Bottom of the lowest band, from local energies, in a tetragonal lattice with space group P4₂/ncm

A particle in the infinite continuum has H = −∇² + V, where

V = −1.5 C₁ − 0.4 C₂
C₁ = cos x cos y cos z
C₂ = sin x sin 2z + sin y sin 2z

The coordinates are the phases bᵢ·r of the cell's reciprocal basis, so ∇² = ∂x² + ∂y² + 0.75∂z², with energies in units of ħ²b₁²/2m. Reciprocal vectors G = (h, j, l) have integer entries, and |G|² = h² + j² + 0.75l². Bound the least energy E₀, which is measured from V's mean.

Bounds are rounded outwards (lower ones down, upper ones up). Percentages come from the printed numbers.

Term by term V ≥ −(1.5×1 + 0.4×2) = −2.3, and subdividing the cell proves V ≥ v = −1.51. To improve on E₀ ≥ −1.51, write H = (∇ + ∇S)†·(∇ + ∇S) + ε, with S real and periodic. Here ε = V + ∇²S − |∇S|² is the local energy of exp(−S). The first term is nonnegative and annihilates exp(−S), so min ε ≤ E₀ ≤ max ε (Barta).

Build S from C₁ and C₂. Each symmetrized wave C below has −∇²C = tC, so its coefficient in ∇Cᵢ·∇Cⱼ is that in CᵢCⱼ times (tᵢ + tⱼ − t)/2.

wave | t | size at most
C₁ | 2.75 | 1
C₂ | 4 | 2
C₃ = sin x sin y | 2 | 1
C₄ = cos 2z | 3 | 1
C₅ = cos 2x + cos 2y | 4 | 2
C₆ = sin 2x cos y sin z + cos x sin 2y sin z | 5.75 | 2
C₇ = cos 2x cos 2z + cos 2y cos 2z | 7 | 2
C₈ = cos 2x cos 2y | 8 | 1
C₉ = cos 2x cos 2y cos 2z | 11 | 1
C₁₀ = sin 2x cos y sin 3z + cos x sin 2y sin 3z | 11.75 | 2
C₁₁ = cos 4z | 12 | 1
C₁₂ = sin x sin y cos 4z | 14 | 1
C₁₃ = cos 2x cos 4z + cos 2y cos 4z | 16 | 2

C₁² = 1/8 + (1/8) C₄ + (1/8) C₅ + (1/8) C₇ + (1/8) C₈ + (1/8) C₉, so |∇C₁|² = 11/32 + (5/32) C₄ + (3/32) C₅ − (3/32) C₇ − (5/32) C₈ − (11/32) C₉
C₁C₂ = (1/4) C₆ + (1/4) C₁₀, so ∇C₁·∇C₂ = (1/8) C₆ − (5/8) C₁₀
C₂² = 1/2 + C₃ − (1/4) C₅ − (1/2) C₁₁ − C₁₂ + (1/4) C₁₃, so |∇C₂|² = 2 + 3 C₃ − (1/2) C₅ + C₁₁ + 3 C₁₂ − C₁₃

For S = s₁C₁ + s₂C₂, ε has mean −0.34375 s₁² − 2 s₂², and its terms include C₁ times −1.5 − 2.75 s₁ and C₂ times −0.4 − 4 s₂.

The coefficients −6/11 and −0.1 would make ∇²S cancel V. Tuned for a term-by-term estimate, S = −0.54 C₁ − 0.1 C₂ gives
ε = −0.1202375 − 0.015 C₁ − 0.03 C₃ − 0.0455625 C₄ − 0.0223375 C₅ − 0.0135 C₆ + 0.0273375 C₇ + 0.0455625 C₈ + 0.1002375 C₉ + 0.0675 C₁₀ − 0.01 C₁₁ − 0.03 C₁₂ + 0.01 C₁₃.
The waves add up to at most 0.5578 in size, so E₀ ≥ −0.679.

Tuned for the true minimum, S = −0.48 C₁ − 0.085 C₂ gives
ε = −0.09365 − 0.18 C₁ − 0.06 C₂ − 0.021675 C₃ − 0.036 C₄ − 0.0179875 C₅ − 0.0102 C₆ + 0.0216 C₇ + 0.036 C₈ + 0.0792 C₉ + 0.051 C₁₀ − 0.007225 C₁₁ − 0.021675 C₁₂ + 0.007225 C₁₃.
At (0, π/2, 0), ε ≈ −0.252, and subdivision proves −0.287 ≤ ε ≤ 0.19 everywhere.

Since min ε is concave in S, it can be maximized numerically, and then proved by subdivision. The listed waves join S in order of their terms' sizes in the last ε above. The shortfall is measured from the upper end of −0.12283 ≤ E₀ ≤ −0.12282, which Ritz's method and a Schur complement give in 629 fully symmetric functions (the ground state is positive, so it has that symmetry).

waves in S | rounded coefficients of C₁, C₂ | E₀ ≥ | relative shortfall | time
C₁ and C₂ | −0.48, −0.086 | −0.287 | 134% | 0.2 s
+ C₉, C₁₀ | −0.52, −0.089 | −0.221 | 80% | 0.7 s
+ C₄, C₇, C₈ | −0.54, −0.098 | −0.176 | 43% | 1.6 s
+ C₃, C₅, C₆, C₁₁, C₁₂, C₁₃ | −0.54, −0.097 | −0.144 | 17% | 0.8 s
+ 13 more from the previous row's ε | −0.54, −0.099 | −0.1263 | 2.8% | 1.2 s

Add one wave to C₁ and C₂ and optimize again, for six of the eleven others. C₄ with a rounded coefficient of −0.0050 gives E₀ ≥ −0.274 (removing 7.9% of the shortfall), C₈ with 0.0025 gives −0.270 (10%) and C₉ with 0.010 gives −0.228 (36%). C₅, C₇ and C₁₀ each remove little or nothing.

Second-order perturbation theory gives −1.5²×(1/8)/2.75 − 0.4²×(1/2)/4 ≈ −0.122273, which is provably too high, by about 0.45% of |E₀|.